Ground-state bootstrap of an anharmonic well in a magnetic field

A spinless particle of unit mass and charge moves in ℝ³, with ħ = 1, in a uniform field B = 4 along z. H = ½(p − A)² + V, with A = ½B(−y, x, 0) and
  V = 0.25(x² − 2)² + y² + 2x²y² + (z − x/2)².
Bound the ground energy E₀ on both sides.

Bounds, including those on trial energies, are rounded outwards (lower ones down, upper ones up). Widths, growth factors and percentages come from the printed numbers, and keep two significant digits.

Expanded,
  H = 0.5p_x² + 0.5p_y² + 0.5p_z² − 2xp_y + 2yp_x + 0.25x⁴ + 2x²y² + 1.25x² − xz + 3y² + z² + 1.
Means are averaged over the symmetries y → −y with complex conjugation; (x, y, z) → (−x, −y, −z). The equations of motion are
  i[H, x] = p_x + 2y
  i[H, y] = p_y − 2x
  i[H, z] = p_z
  i[H, p_x] = 2p_y − x³ − 4xy² − 2.5x + z
  i[H, p_y] = −2p_x − 4x²y − 6y
  i[H, p_z] = x − 2z
and stationarity gives
  O = xy: ⟨xp_y⟩ + ⟨yp_x⟩ − 2⟨x²⟩ + 2⟨y²⟩ = 0
  O = xp_x: ⟨p_x²⟩ + 2⟨xp_y⟩ + 2⟨yp_x⟩ − ⟨x⁴⟩ − 4⟨x²y²⟩ − 2.5⟨x²⟩ + ⟨xz⟩ = 0
  O = yp_y: ⟨p_y²⟩ − 2⟨xp_y⟩ − 2⟨yp_x⟩ − 4⟨x²y²⟩ − 6⟨y²⟩ = 0
  O = zp_z: ⟨p_z²⟩ + ⟨xz⟩ − 2⟨z²⟩ = 0
No operator lowers the ground energy, so ⟨O†[H, O]⟩ ≥ 0:
  O = x − iy: −⟨xp_y⟩ + ⟨yp_x⟩ + 2⟨x²⟩ + 2⟨y²⟩ + 1 ≥ 0
  O = p_x + ip_y: −2⟨p_x²⟩ − 2⟨p_y²⟩ + ⟨x³p_y⟩ − 4⟨x²yp_x⟩ + 4⟨xy²p_y⟩ + 2.5⟨xp_y⟩ − 6⟨yp_x⟩ − ⟨zp_y⟩ + 3.5⟨x²⟩ + 2⟨y²⟩ + 4.25 ≥ 0
  O = p_x − ip_y: 2⟨p_x²⟩ + 2⟨p_y²⟩ − ⟨x³p_y⟩ + 4⟨x²yp_x⟩ − 4⟨xy²p_y⟩ − 2.5⟨xp_y⟩ + 6⟨yp_x⟩ + ⟨zp_y⟩ + 3.5⟨x²⟩ + 2⟨y²⟩ + 4.25 ≥ 0
  O = p_x − ix: −⟨p_x²⟩ + 2⟨xp_y⟩ − 2⟨yp_x⟩ − ⟨x⁴⟩ − 4⟨x²y²⟩ − ⟨x²⟩ + ⟨xz⟩ + 2⟨y²⟩ + 1.75 ≥ 0
  O = p_z − iz: −⟨p_z²⟩ + ⟨xz⟩ − 2⟨z²⟩ + 1.5 ≥ 0
Products of x and p are Weyl-ordered.

The lowest Landau level and V ≥ 0 give E₀ ≥ 2. With mixed moments, H equals 2.8 + 2x²y² + Σ v†Gv, where the positive pivots of G's Gaussian elimination show that it is a sum of squares:
  v = (x², 1), G = [0.25, −0.505; −0.505, 1.064], pivots ≈ 0.25, 0.044
    v†Gv = 0.25x⁴ − 1.01x² + 1.064
  v = (ip_z, p_y, ip_x, z, iy, x), G = [0.5, −0.056, 0, 0.689, 0, −0.226; −0.056, 0.5, −0.461, 0, −1.18, −1; 0, −0.461, 0.5, −0.115, 1, 0.995; 0.689, 0, −0.115, 1, −0.119, −0.5; 0, −1.18, 1, −0.119, 3, 2.39; −0.226, −1, 0.995, −0.5, 2.39, 2.26], pivots ≈ 0.50, 0.49, 0.070, 0.012, 0.030, 0.0055
    v†Gv = 0.5p_x² + 0.5p_y² + 0.5p_z² − 2xp_y + 2yp_x + 2.26x² − xz + 3y² + z² − 2.864
So E₀ ≥ 2.8.

By themselves, squares O†O with O above weight 2 add nothing, since their leading terms can't cancel. They count in the rows that impose both ⟨O†O⟩ ≥ 0 and ⟨O†[H, O]⟩ ≥ 0. The weights are 1 for x and y and 2 for z and each momentum. The table has the least and greatest ⟨H⟩ that the constraints allow, for all O up to a weight, from exactly checked semidefinite duals. The width between them is relative to E₀ − min V ≈ 3.67.

constraints | free moments | lower | upper | width | seconds
squares only | 15 | 2.86 | none | — | 0.07
both, weight 2 | 10 | 2.86 | 3.98 | 0.31 | 0.1
both, weight 3 | 34 | 3.643 | 3.758 | 0.031 | 0.3
both, weight 4 | 64 | 3.66552 | 3.685 | 0.0053 | 2
both, weight 5 | 146 | 3.6656906 | 3.66584 | 4.1×10⁻⁵ | 30
both, weight 6 | 236 | 3.66569208 | 3.66569211 | 8.2×10⁻⁹ | 230

A trial state with 24 oscillator states a mode gives E₀ ≤ 3.66569209. With constraints left out at weight 4, each bound's distance from the opposite end of the best interval, [3.66569208, 3.66569209], grows by the factor in brackets:

restriction | lower | upper
momenta appear in no product | 3.54 (×730) | 3.88 (×11)
no product of two momenta | 3.6619 (×22) | 3.696 (×1.6)
no O above weight 2 mixes variables | 3.55 (×670) | 3.82 (×8.0)
⟨O†[H, O]⟩ ≥ 0 only to weight 3, stationarity kept | 3.643 (×130) | 3.758 (×4.8)
⟨O†O⟩ only to weight 3 | 3.6599 (×34) | 3.702 (×1.9)

With ⟨H⟩ at most the trial state's energy, the constraints bound other means, beside uncertified values.

mean of | certified at weight 4 | an optimum with squares only
L = xp_y − yp_x | [1.100, 1.116] | 3.35
x² + y² | [0.9554, 0.9619] | 2.14
x² − y² | [0.7044, 0.7105] | 1.88
(x² + y²)² | [1.710, 1.726] | not fixed

The trial states (x + iy)ᵐ exp(−(x² + y²)/4v − z²/1.4) have energies
  m = 0: 0.25/v + 239/140 + 4.25v + 2.75v² ≤ 3.912 at v = 0.21
  m = 1: 0.5/v − 41/140 + 8.5v + 8.25v² ≤ 4.237 at v = 0.21
At B = 0, weight 4 and a trial state put the ground energy in [2.61949, 2.61962], so the diamagnetic shift is in [1.046072, 1.046203]. Keeping the zero-field state adds B²⟨x² + y²⟩/8 ≈ 1.934, which is 85% above the shift's upper bound. In other fields, at weight 4:

B | E₀ | ⟨xp_y − yp_x⟩
2 | [2.9406, 2.9430] | [0.3168, 0.3250]
6 | [4.500, 4.517] | [2.66, 3.05]
8 | [5.368, 5.383] | [4.62, 4.89]